A heptomino in the magnetic field B = 3

· ■ ■ ■
· ■ ■ ·
■ ■ · ·

These unit squares have the origin at the picture's lower left corner. Bound the lowest eigenvalue λ₁ of the continuum (−i∇ − A)², with curl A = B and hard walls.

Bounds, including that on |A|, are rounded outwards (lower ones down, upper ones up). Percentages come from the printed bounds.

The flux is 3×7/2π = 3.34 quanta. Take A = B(0.1x − 0.6y + 0.8, 0.4x − 0.1y − 0.6).

hull corner | A/B | squared
(4, 2) | (0, 0.8) | 0.64
(4, 3) | (−0.6, 0.7) | 0.85
(1, 3) | (−0.9, −0.5) | 1.06
(0, 1) | (0.2, −0.7) | 0.53
(0, 0) | (0.8, −0.6) | 1
(2, 0) | (1, 0.2) | 1.04

So |A| ≤ 1.03B, and by the triangle inequality no √λₙ moves faster than 1.03 per unit of B. If the bound so carried for level n exceeds Ritz value n − 1, Lehmann–Goerisch restores tight lower bounds below n. Each step thus spends at least one level. At B = 0, where Lehmann–Goerisch starts the chain from Liu's bound on a higher level, 4.4865 ≤ λ₁ ≤ 4.4869. Each row carries one bound to the next field, checks it against the Ritz value below it, and encloses λ₁ there.

at the old B | new B | carried bound | Ritz | λ₁
λ₂₄ ≥ 56.40 | 0.1 | (√56.40 − 0.103)² ≥ 54.86 | λ₂₃ ≤ 53.82 | 4.487 to 4.488
λ₂₃ ≥ 53.42 | 0.34 | (√53.42 − 0.2472)² ≥ 49.86 | λ₂₂ ≤ 49.48 | 4.494 to 4.495
λ₂₁ ≥ 49.06 | 0.44 | (√49.06 − 0.103)² ≥ 47.62 | λ₂₀ ≤ 47.31 | 4.500 to 4.501
λ₂₀ ≥ 46.99 | 0.5 | (√46.99 − 0.0618)² ≥ 46.14 | λ₁₉ ≤ 45.91 | 4.503 to 4.505
λ₁₉ ≥ 45.57 | 0.56 | (√45.57 − 0.0618)² ≥ 44.73 | λ₁₈ ≤ 44.43 | 4.508 to 4.509
λ₁₈ ≥ 44.10 | 0.6 | (√44.10 − 0.0412)² ≥ 43.55 | λ₁₇ ≤ 43.34 | 4.511 to 4.513
λ₁₇ ≥ 43.11 | 0.7 | (√43.11 − 0.103)² ≥ 41.76 | λ₁₆ ≤ 41.43 | 4.520 to 4.522
λ₁₆ ≥ 41.06 | 0.84 | (√41.06 − 0.1442)² ≥ 39.23 | λ₁₅ ≤ 38.76 | 4.535 to 4.537
λ₁₅ ≥ 38.47 | 1 | (√38.47 − 0.1648)² ≥ 36.45 | λ₁₄ ≤ 36.18 | 4.556 to 4.557
λ₁₄ ≥ 35.92 | 1.18 | (√35.92 − 0.1854)² ≥ 33.73 | λ₁₃ ≤ 33.37 | 4.583 to 4.584
λ₁₃ ≥ 33.23 | 1.32 | (√33.23 − 0.1442)² ≥ 31.58 | λ₁₂ ≤ 31.38 | 4.607 to 4.609
λ₁₂ ≥ 31.15 | 1.46 | (√31.15 − 0.1442)² ≥ 29.56 | λ₁₁ ≤ 29.41 | 4.634 to 4.636
λ₁₁ ≥ 29.25 | 1.68 | (√29.25 − 0.2266)² ≥ 26.85 | λ₁₀ ≤ 26.52 | 4.682 to 4.684
λ₁₀ ≥ 26.40 | 1.82 | (√26.40 − 0.1442)² ≥ 24.93 | λ₉ ≤ 24.71 | 4.716 to 4.717
λ₉ ≥ 24.65 | 1.98 | (√24.65 − 0.1648)² ≥ 23.04 | λ₈ ≤ 22.85 | 4.758 to 4.759
λ₈ ≥ 22.76 | 2.4 | (√22.76 − 0.4326)² ≥ 18.81 | λ₇ ≤ 18.63 | 4.884 to 4.885
λ₇ ≥ 18.60 | 2.56 | (√18.60 − 0.1648)² ≥ 17.20 | λ₆ ≤ 17.00 | 4.938 to 4.939
λ₆ ≥ 16.96 | 2.78 | (√16.96 − 0.2266)² ≥ 15.14 | λ₅ ≤ 14.95 | 5.017 to 5.019
λ₅ ≥ 14.92 | 3 | (√14.92 − 0.2266)² ≥ 13.22 | λ₄ ≤ 13.01 | 5.10358 to 5.10399

After 19 steps with 1501 quintic functions (5.1 s), 5.10358 ≤ λ₁ ≤ 5.10399, a width of 0.066% of the magnetic shift, which is about 5.10399 − 4.4865 = 0.61749. Also 8.525 ≤ λ₂ ≤ 8.528 and 10.51 ≤ λ₃ ≤ 10.53. The Landau bound λ₁ ≥ B reaches 59% of λ₁, and the diamagnetic bound, which is the field-free 4.4865, reaches 88%. Uncertified, the field-free state has the position covariance C ≈ [0.161, 0.037; 0.037, 0.168], so its shift B² det C/tr C ≈ 0.702 in the best linear gauge is 1.14 times the true one.